The Hartree–Fock weight in 1,2-dichlorobenzene, from energy moments

1,2-Dichlorobenzene, C₆H₄Cl₂, has the SMILES Clc1ccccc1Cl, whose order numbers its heavy atoms. It is held planar, with these (y, z) in Å and their images under y → −y: Cl1 (−1.58, 2.59), C2 (−0.70, 1.12), C3 (−1.39, −0.09), C4 (−0.70, −1.30). Hydrogens lie on the outer bisectors, with C–H = 1.09 Å. Ĥ is the Coulomb Hamiltonian of 10 π electrons (64 more are frozen) in 8 orbitals: π₁² π₂² π₃² π₄² π₅² of Hartree–Fock (RHF) in cc-pVDZ, and the 3 virtual π combinations closest to the STO-3G space. Its rounded integrals define a finite-basis problem, not the continuum one. Energies are in mEh, with totals counted from E(RHF) = −1148.555 Eh. The Fock levels are π₁ −575 (22% each on C2 and C7), π₂ −492 (43% each on Cl1 and Cl8), π₃ −471 (24% each on Cl1 and Cl8), π₄ −353 (31% each on C3 and C6), π₅ −339 (20% each on C2 and C7), π₆ 204 (25% each on C2 and C7), π₇ 213 (33% each on C3 and C6) and π₈ 434 (19% each on C4 and C5). Percentages are uncertified weights of orbitals on atoms and, below, of vectors in excitations i → a of the RHF determinant (only the largest are listed).

ψ is the lowest of 600 ¹A₁ states (in C₂v), with energy E₀. Bound w = |⟨Φ|ψ⟩|², for the RHF determinant Φ, from its Lanczos coefficients a_k (diagonal) and b_k, which encode its energy moments, and a sharp floor under the second level. Bounds are rounded outwards. Widths are taken from the printed bounds; other table entries, intermediate steps and diagnostics use unrounded values.

As exceptions, (V/D)², the share of the variance and the share of the slack come from the printed numbers.

The second ¹A₁ level (39% π₄ → π₆), rounded down, is β = 169. A verified Cholesky factorization of Ĥ − β plus a rank-one term proves that only ψ lies below it (this step needs the whole matrix, and is not timed below). So w is Φ's whole weight below 169. These are the heaviest excitations in ψ, each with the norm V and mean energy D of its part of ĤΦ, and the first-order weight (V/D)² (all uncertified):
excitation | coupling V | energy D | (V/D)² | weight in ψ
π₄ π₅ → π₆ π₇ | 88 | 745 | 0.014 | 0.020
π₄² → π₇² | 75 | 666 | 0.013 | 0.015
π₅² → π₆² | 67 | 650 | 0.011 | 0.013
π₁ π₅ → π₆ π₈ | 58 | 1259 | 0.0021 | 0.0056
π₃ π₄ → π₇ π₈ | 56 | 1169 | 0.0023 | 0.0054

Their V² make up 47% of the variance, b₁² = 228.00². With a₁ = 0, Cantelli's inequality gives w ≥ 169²/(169² + 228.00²) ≈ 0.354. Next, a₂ = 850.51, so the Ritz values are 425.255 ∓ √(425.255² + 228.00²) = −57.27 and 907.78. As E₀ is below the first, averaging (Ĥ − 907.78)² in Φ gives w ≤ (228.00² + 907.78²)/965.05² ≈ 0.941 (Gauss). For the other side, the pivots of the Lanczos matrix minus β start from d₁ = −169, with d₂ = 850.51 − 169 + 228.00²/169 = 989.1. Closing the chain with a* = β + b₂²/d₂ = 169 + 391.85²/989.1 = 324.2 makes β an eigenvalue, with the levels −90.9, 169 and 1096.7 (Gauss–Radau) and the lowest eigenvector (1, −0.3989, 0.3764). No spectrum with these moments has less weight below β (Chebyshev–Markov–Stieltjes), so w ≥ 1/(1 + 0.3989² + 0.3764²) ≈ 0.768.

Repeating this for 7 steps (3 ms to find a_k and b_k), the lowest levels also enclose E₀ (Lehmann, Ritz). The last column uses the uncertified w = 0.90685:
k | a_k | b_k | d_k | a* | E₀ ≥ | E₀ ≤ | w ≥ | w ≤ | width/(1 − w)
1 | 0 | 228 | −169 | −139 | −307.6 | 0 | 0.354 | 1 | 6.9
2 | 851 | 392 | 989 | 324 | −91.0 | −57.2 | 0.768 | 0.941 | 1.9
3 | 1207 | 617 | 883 | 600 | −73.4 | −65.3 | 0.861 | 0.918 | 0.61
4 | 1759 | 647 | 1158 | 530 | −68.8 | −67.1 | 0.895 | 0.910 | 0.16
5 | 1749 | 571 | 1218 | 437 | −67.77 | −67.52 | 0.9046 | 0.9072 | 0.028
6 | 2343 | 828 | 1906 | 529 | −67.591 | −67.555 | 0.90650 | 0.90691 | 0.0044
7 | 2424 | 1031 | 1895 | 729 | −67.5672 | −67.5599 | 0.906775 | 0.906866 | 0.00098

At k = 3, 80% of the slack is in the lower bound, whose spectrum puts 0.082 at 169. The true second level has 4.5×10⁻⁷, and the heaviest excited levels have 0.0037 at 434 (79% π₂ → π₆), 0.052 at 470 (26% π₄ π₅ → π₆ π₇) and 0.0047 at 947 (25% π₃ π₄ → π₇ π₈), uncertified. Lowering β to 51 or −20 would leave w ≥ 0.752 or 0.390. Knowing E₀ = −67.56 would give Eckart's w ≥ 169/236.56 ≈ 0.714, and Gordon's w ≤ 1/(1 + (67.56/228.00)²) ≈ 0.920, and then [0.881, 0.909] at k = 2, [0.9010, 0.9072] at k = 3 and [0.9057, 0.9069] at k = 4.